Proving the ground-state spin of a tetrahedron of two-orbital ions with 11 electrons as Hund's coupling varies

The cluster has eight orbitals and 11 electrons, with model parameters in eV:
- ions A, C and D: orbitals a and b at ε = 0; U = 3, J = 0.7
- ion B: orbitals a and b at ε = 0; U = 3, J = 0.7
Each atom has Σ εᵢnᵢ + U Σ nᵢ↑nᵢ↓, plus Kanamori's (U − 5J/2)nᵢnⱼ − 2J Sᵢ·Sⱼ + J(c†ᵢ↑c†ᵢ↓cⱼ↓cⱼ↑ + h.c.) for each pair of its orbitals. The hopping −t Σσ (c†ᵢσ cⱼσ + h.c.) has t = 0.4 for A(a)–B(a), B(a)–C(a), C(a)–D(a), A(a)–D(a), A(a)–C(a) and B(a)–D(a); t = 0.1 for A(b)–B(b), B(b)–C(b), C(b)–D(b), A(b)–D(b), A(b)–C(b) and B(b)–D(b).

Let H(λ) be this Hamiltonian with J multiplied by λ. E(S) is the finite model's lowest energy with 11 electrons and total spin S. Which spin is lowest at each point of 0.2 ≤ λ ≤ 1?

Lower bounds are rounded down, intervals where the spin is proved are rounded inwards, and those that contain a crossing outwards. Percentages come from the printed intervals.

Values on a grid prove nothing in between, but each E is a minimum of functions linear in λ, and so is concave. It therefore lies above the chord through any two lower bounds, between their points, and below the straight line ⟨H(λ)⟩ of any one trial state, whose slope is that state's energy of the J terms per unit λ. The lower bounds below come from verified Cholesky factorizations (the numbers of multiplets are 1008 for S = 1/2, 504 for S = 3/2 and 56 for S = 5/2; 2.1 s in all), and the lines from the lowest state at each point, rounded upwards.

λ | E(1/2) ≥ | line above E(1/2) | E(3/2) ≥ | line above E(3/2) | E(5/2) ≥ | line above E(5/2)
0.2 | 26.6257 | 28.7821 − 10.7815λ | 26.6440 | 29.1788 − 12.673λ | 26.6947 | 29.2525 − 12.7883λ
0.212 | 26.4951 | 29.0714 − 12.1518λ | 26.4920 | 29.179 − 12.674λ | 26.5413 | 29.2531 − 12.7911λ
0.22 | 26.3978 | 29.0735 − 12.1615λ | 26.3906 | 29.1791 − 12.6747λ | 26.4389 | 29.2535 − 12.7929λ
0.5 | 22.9555 | 29.2413 − 12.5714λ | 22.8378 | 29.19 − 12.7042λ | 22.8460 | 29.2847 − 12.8771λ
0.55 | 22.3264 | 29.2514 − 12.5906λ | 22.2024 | 29.1936 − 12.711λ | 22.2017 | 29.2951 − 12.8969λ
1 | 16.6099 | 29.4953 − 12.8852λ | 16.4630 | 29.276 − 12.8128λ | 16.3428 | 29.5204 − 13.1774λ

The lines above E(5/2) from λ = 0.55 and 1 meet at λ ≈ 0.80321, at a height of 18.9362. The nearest rival chord, under E(3/2), is at 18.9729 there and clears both ends too, so S = 5/2 on that whole interval. Between λ = 0.2 and 0.212, the chord under E(3/2) minus the line 28.7821 − 10.7815λ above E(1/2) goes from 0.0182 to −0.004422, which gives S = 1/2 from 0.2 up to 0.2096. The points were chosen one at a time, each near the middle of a long stretch that was still open. Using every interval's chords and the lines from its two ends, they decide this much:

point added | proved | share of the range left open
0.2 and 1 | S = 1/2 on (0.2, 0.209); S = 3/2 on (0.321, 0.389); S = 5/2 on (0.735, 1) | 57%
0.5 | S = 1/2 on (0.2, 0.209); S = 3/2 on (0.243, 0.526); S = 5/2 on (0.566, 1) | 9.3%
0.55 | S = 1/2 on (0.2, 0.209); S = 3/2 on (0.243, 0.545); S = 5/2 on (0.547, 1) | 4.5%
0.22 | S = 1/2 on (0.2, 0.2096); S = 3/2 on (0.2145, 0.5451); S = 5/2 on (0.5469, 1) | 0.84%
0.212 | S = 1/2 on (0.2, 0.2096); S = 3/2 on (0.2104, 0.5451); S = 5/2 on (0.5469, 1) | 0.33%

The doublet and the quartet cross somewhere in 0.2096 ≤ λ ≤ 0.2104. At λ = 0.212 their lines' slopes are −12.1518 and −12.674, so raising λ favours the quartet. The quartet and the sextet cross somewhere in 0.5451 ≤ λ ≤ 0.5469. At λ = 0.55 their lines' slopes are −12.711 and −12.8969, so raising λ favours the sextet.